A lower bound from overlapping impurity models for a 15-site piece of the square lattice in the Hubbard model

The sites, with one orbital each, lie on a square grid:

 1   2
 3   4   5   6   7
     8   9  10  11
            12  13
            14  15

The 20 nearest-neighbour bonds are 1–2, 3–4–5–6–7, 8–9–10–11, 12–13, 14–15, 1–3, 2–4, 4–8, 5–9, 6–10, 7–11, 10–12, 11–13, 12–14 and 13–15. The Hamiltonian is H = −t Σ hᵢⱼ + Σ εᵢnᵢ + U Σ nᵢ↑nᵢ↓, where hᵢⱼ = Σσ (c†ᵢσ cⱼσ + h.c.) hops along a bond. Here t = 1 and U = 1, so energies are in units of t. The site energy εᵢ is 3 on site 11, and 0 elsewhere.

We bound E₀, the lowest energy of this finite lattice model with 13 electrons, by writing H as small impurity models plus free electrons.

Bounds are rounded outwards (lower ones down, upper ones up). Gaps and their percentages come from the printed numbers.

The one-electron levels are −2.782, −2.287, −1.805, −1.149, −0.671, −0.243, 0 (three times), 0.670, 0.983, 1.783, 1.917, 2.585 and 3.999, so 13 free electrons leave an open shell, with one in the three orbitals at 0. The best determinant found gives −15.087 and a matrix-product state of bond dimension 320 gives E₀ ≤ −15.315. The difference, 0.228, serves as the correlation energy.

Let P be the spin-summed density matrix of free electrons at a temperature τ. For τ = 0.1, the best of seven tried for single sites, the chemical potential is −0.12 and the occupations, each rounded from its full value, are over 1.99 (×4), 1.99, 1.56, 0.48 (×3) and under 0.01 (×6). In P, site i is tied to just one other orbital, its bath fᵢ ∝ Σ Pᵢⱼcⱼ over j ≠ i. Since n↑n↓ = 0.5(n − 1)² + 0.5(n − 1), we take from H, for each site, the two-orbital piece 0.5(nᵢ − 1)² − vΣσ(c†ᵢσfᵢσ + h.c.) + a(nᵢ − 1) + b(Σσ f†ᵢσfᵢσ − 1), with fᵢ normalized. What remains has no interaction, and the lowest energies of all the parts add up to a lower bound, although the fᵢ overlap. A piece's lowest energy is taken over all electron numbers. Below, fᵢ is row i of 100P, rounded and without its smallest entries, for the first of the equivalent sites; v, a and b are tuned; and the slack is the piece's mean in the symmetry-averaged trial state less its bound.

sites | fᵢ ∝ | v | a | b | energy ≥ | slack
1 | 58c₂ + 58c₃ − 21c₈ − 19c₅ + 18c₁₀ + 11c₄ − 11c₁₅ − 10c₉ + 9c₁₂ − 6c₁₃ + 3c₁₁ − 3c₁₄ | 0.26 | 0.13 | −0.07 | −0.3409 | 0.042
2, 3 | 58c₁ + 38c₄ + 26c₃ − 11c₉ + 5c₁₂ − 4c₁₅ | 0.2 | 0.08 | −0.2 | −0.2486 | 0.052
4 | 48c₈ + 45c₅ + 38c₂ + 38c₃ − 25c₁₀ + 11c₁ + 11c₁₅ + 10c₉ − 9c₁₂ + 7c₁₃ − 4c₁₁ + 3c₁₄ | 0.28 | −0.08 | −0.28 | −0.3783 | 0.060
5 | 54c₆ + 45c₄ + 32c₉ − 19c₁ − 19c₁₃ + 18c₁₄ − 17c₁₂ + 16c₁₅ − 10c₁₁ + 7c₈ + 3c₇ | 0.17 | −0.01 | −0.13 | −0.1765 | 0.063
6 | 68c₇ + 54c₅ + 32c₁₀ − 29c₈ + 15c₁₁ − 11c₁₃ − 5c₁₂ + 3c₁₄ | 0.45 | 0.5 | 0.39 | −0.6879 | 0.023
7 | 68c₆ + 31c₁₁ − 26c₉ + 24c₁₃ − 21c₁₄ − 20c₁₂ + 9c₁₅ − 6c₈ + 5c₁₀ + 3c₅ | 0.14 | 0 | −0.04 | −0.1258 | 0.065
8 | 58c₉ + 48c₄ − 29c₆ − 21c₁ + 15c₁₃ − 15c₁₄ + 7c₅ − 7c₁₂ − 6c₇ + 4c₁₁ + 3c₁₅ | 0.12 | 0.13 | −0.02 | −0.1021 | 0.073
9 | 58c₈ + 51c₁₀ + 32c₅ − 26c₇ − 11c₂ − 11c₃ − 10c₁ + 10c₄ + 10c₁₂ − 10c₁₅ − 7c₁₃ − 7c₁₄ | 0.29 | −0.08 | −0.28 | −0.3955 | 0.056
10 | 61c₁₂ + 51c₉ − 34c₁₅ + 32c₆ − 25c₄ + 21c₁₁ + 18c₁ + 5c₇ + 5c₁₃ − 3c₁₄ | 0.48 | 0.52 | 0.42 | −0.7451 | 0.017
11 | 32c₁₃ + 31c₇ + 21c₁₀ + 15c₆ − 14c₁₄ + 12c₁₂ − 10c₅ − 4c₄ + 4c₈ + 4c₁₅ + 3c₁ | 0.1 | 0.73 | 0.04 | −0.2730 | 0.013
12 | 61c₁₀ + 45c₁₄ + 34c₁₃ − 20c₇ − 17c₅ + 12c₁₁ + 10c₉ + 9c₁ − 9c₄ + 9c₁₅ − 7c₈ + 5c₂ + 5c₃ − 5c₆ | 0.19 | 0.08 | −0.09 | −0.2143 | 0.061
13 | 55c₁₅ + 34c₁₂ + 32c₁₁ + 24c₇ − 19c₅ + 15c₈ − 11c₆ + 7c₄ − 7c₉ − 6c₁ + 5c₁₀ | 0.09 | 0.09 | 0.04 | −0.0585 | 0.091
14 | 58c₁₅ + 45c₁₂ − 21c₇ + 18c₅ − 15c₈ − 14c₁₁ − 7c₉ − 3c₁ + 3c₄ + 3c₆ − 3c₁₀ | 0.1 | 0.05 | 0.06 | −0.0790 | 0.091
15 | 58c₁₄ + 55c₁₃ − 34c₁₀ + 16c₅ − 11c₁ + 11c₄ − 10c₉ + 9c₇ + 9c₁₂ − 4c₂ − 4c₃ + 4c₁₁ + 3c₈ | 0.23 | −0.02 | −0.16 | −0.2803 | 0.052

The 15 pieces add up to at least −4.3544. H's one-body matrix less theirs has eigenvalues e = −2.374, −1.681, −1.211, −0.548, −0.199, −0.197, −0.195, −0.194, −0.191, −0.143, 0.101, 1.220, 1.513, 2.241 and 3.179, and the remainder is Σ e(n − 1) over those orbitals, plus Σεᵢ + (U/2)(13 − 15) = 2. With 13 electrons Σ e(n − 1) is at least −13.936, so E₀ ≥ 2 − 13.936 − 4.3544 = −16.2904. The 15 pieces' slacks add up to 0.811, which is 83% of the 0.9754 between this and the upper bound.

With P unrounded, τ sets how far the baths reach. A piece can also be a bond with its baths (orthogonalized to it and each other), any one-body terms and tuned shares of U. Each bound is found and verified in about 0.3 s for sites and 2.0 s for bonds, and gaps are shares of the correlation energy.

τ | neighbours' share of Σ Pᵢⱼ², i ≠ j | E₀ ≥ from 15 sites | gap | E₀ ≥ from 20 bonds | gap
0.1 | 81% | −16.253 | 411% | −15.850 | 235%
0.2 | 85% | −16.298 | 431% | −15.863 | 240%
0.3 | 89% | −16.409 | 480% | −15.877 | 246%
0.5 | 93% | −16.565 | 548% | −15.905 | 259%
0.7 | 96% | −16.654 | 587% | −15.938 | 273%
1 | 98% | −16.744 | 627% | −15.975 | 289%
2 | 99% | −16.849 | 673% | −16.025 | 311%

Without baths, the bounds and gaps are −17.872 (1121%) for sites, −17.348 (892%) for bonds and −16.881 (687%) for triples. At best, −15.850 ≤ E₀ ≤ −15.315. At other U, the best of those temperatures give:

U | best determinant | E₀ ≤ | τ | E₀ ≥ from sites | gap | τ | E₀ ≥ from bonds | gap
0.5 | −16.462 | −16.527 | 0.1 | −16.937 | 631% | 0.1 | −16.741 | 329%
2 | −12.579 | −13.253 | 0.3 | −15.274 | 300% | 0.7 | −14.276 | 152%
4 | −9.043 | −10.385 | 0.7 | −13.849 | 258% | 1 | −11.918 | 114%
8 | −5.899 | −7.575 | 2 | −12.014 | 265% | 2 | −9.665 | 125%